A strict-correlation bound on the ground state of four electrons hopping on 10 sites of a square lattice

A finite lattice model has four spin-polarized electrons, at most one per site. The sites are A (0,0), B (0,1), C (1,1), D (2,1), E (0,2), F (1,2), G (2,2), H (0,3), J (1,3), K (1,4):

  A
  B C D
  E F G
  H J
    K

The softened Coulomb pair energy 300/√(r² + 9) is rounded to w = 95, 90, 83, 80, 73, 71, 69, 59 at squared distances r² = 1, 2, 4, 5, 8, 9, 10, 17. A uniform field, adding 10 per unit of the first coordinate, gives the rounded site energies v = A 0, B 0, C 10, D 20, E 0, F 10, G 20, H 0, J 10, K 10. With n_i counting the particles on site i, the Hamiltonian is Ĥ = T + Σ v_i n_i + W, where W is the total repulsion and T hops with amplitude −t = −20 along the bonds AB, BC, BE, CD, CF, DG, EF, EH, FG, FJ, HJ, JK. E₀ is its lowest eigenvalue.

Bounds are rounded outwards (lower ones down, upper ones up). Gaps come from the printed numbers.

The pair energies are
   B  C  D  E  F  G  H  J  K
A 95 90 80 83 80 73 71 69 59
B    95 83 95 90 80 83 80 69
C       95 90 95 90 80 83 71
D          80 90 95 73 80 69
E             95 83 95 90 80
F                95 90 95 83
G                   80 90 80
H                      95 90
J                         95

Upper bounds. Without hopping, the best configuration (list of occupied sites) is ADHK, with repulsion 80 + 71 + 59 + 73 + 69 + 90 = 442 and site energy 30, so E₀ ≤ 472. A trial vector from diagonalizing 210 states gives E₀ ≤ 388.191, with ⟨n⟩ = A 0.76, B 0.28, C 0.25, D 0.40, E 0.37, F 0.18, G 0.22, H 0.46, J 0.27, K 0.80 (rounding makes them total 3.99). Gaps are relative to the 83.809 that hopping gains.

Lower bounds. For any potential u, Ĥ = (T + Σ (v_i + u_i) n_i) + (W − Σ u_i n_i). The first part describes free fermions, and is at least the sum of its lowest filled levels, which are rounded down here. The second is classical, and is at least its minimum over the 210 configurations.
1. Take u = 0. The filled levels sum to −48.534 − 25.026 − 17.384 − 5.183 = −96.127. The classical minimum is 442, at ADHK. So E₀ ≥ 345.873 (gap 50%).
2. Take u = −v, which leaves bare hopping. The filled levels sum to −54.957 − 31.102 − 26.453 − 10.617 = −123.129. The classical minimum is 442 + 30 = 472, at ADHK. So E₀ ≥ 348.871 (gap 47%).
3. Take the mean field of the trial occupations, Σ_{j≠i} w_ij ⟨n_j⟩, rounded and shifted: u = (2, 74, 80, 46, 73, 96, 72, 54, 78, 0). The filled levels sum to −4.039 + 4.163 + 28.790 + 43.477 = 72.391. The classical minimum is 538 − 328 = 210, at BCFJ (tied with BFGJ). So E₀ ≥ 282.391 (gap 126%).
4. Maximize over u, which is Kohn–Sham theory with the strictly correlated functional, and round: u = (0, 26, 27, 7, 30, 37, 15, 21, 27, 0). The filled levels sum to −23.482 − 9.866 − 1.635 + 6.131 = −28.852. The classical minimum is 476 − 63 = 413, at ABFK (tied with 11 others). So E₀ ≥ 384.148 (gap 4.8%).

Before u is rounded, mixtures of the free ground states and of the classical minima share one density, A 0.75, B 0.31, C 0.25, D 0.39, E 0.38, F 0.19, G 0.23, H 0.44, J 0.29, K 0.75 (uncertified; rounding makes them total 3.98). The determinant of the filled levels is itself a trial state, with energy at most 388.9. The gap of 4.043 has two sources: the trial vector lies 0.497 above step 4's sum of levels and 3.546 above its classical minimum. Eight of the vector's likeliest configurations are
configuration | repulsion W | Σu | W − Σu above its minimum | probability
ADHK | 80 + 71 + 59 + 73 + 69 + 90 = 442 | 28 | 1 | 0.090
ADEK | 80 + 83 + 59 + 80 + 69 + 80 = 451 | 37 | 1 | 0.081
ACHK | 90 + 71 + 59 + 80 + 71 + 90 = 461 | 48 | 0 | 0.070
AGHK | 73 + 71 + 59 + 80 + 80 + 90 = 453 | 36 | 4 | 0.050
ACEK | 90 + 83 + 59 + 90 + 71 + 80 = 473 | 57 | 3 | 0.048
AEGK | 83 + 73 + 59 + 83 + 80 + 80 = 458 | 45 | 0 | 0.047
AFHK | 80 + 71 + 59 + 90 + 83 + 90 = 473 | 58 | 2 | 0.039
BDHK | 83 + 83 + 69 + 73 + 69 + 90 = 467 | 54 | 0 | 0.035

Changing the hopping, with u optimized anew and each gap relative to that hopping's gain:
t | E₀ ≥, with u = 0 | E₀ ≥, best u | E₀ ≤ | gap
2 | 440.7 | 469.912 | 470.246 | 19%
5 | 431.6 | 460.38 | 461.90 | 15%
20 | 345.8 | 384.148 | 388.191 | 4.8%
50 | 162.8 | 206.52 | 212.41 | 2.3%
200 | −759.7 | −711.51 | −705.09 | 0.55%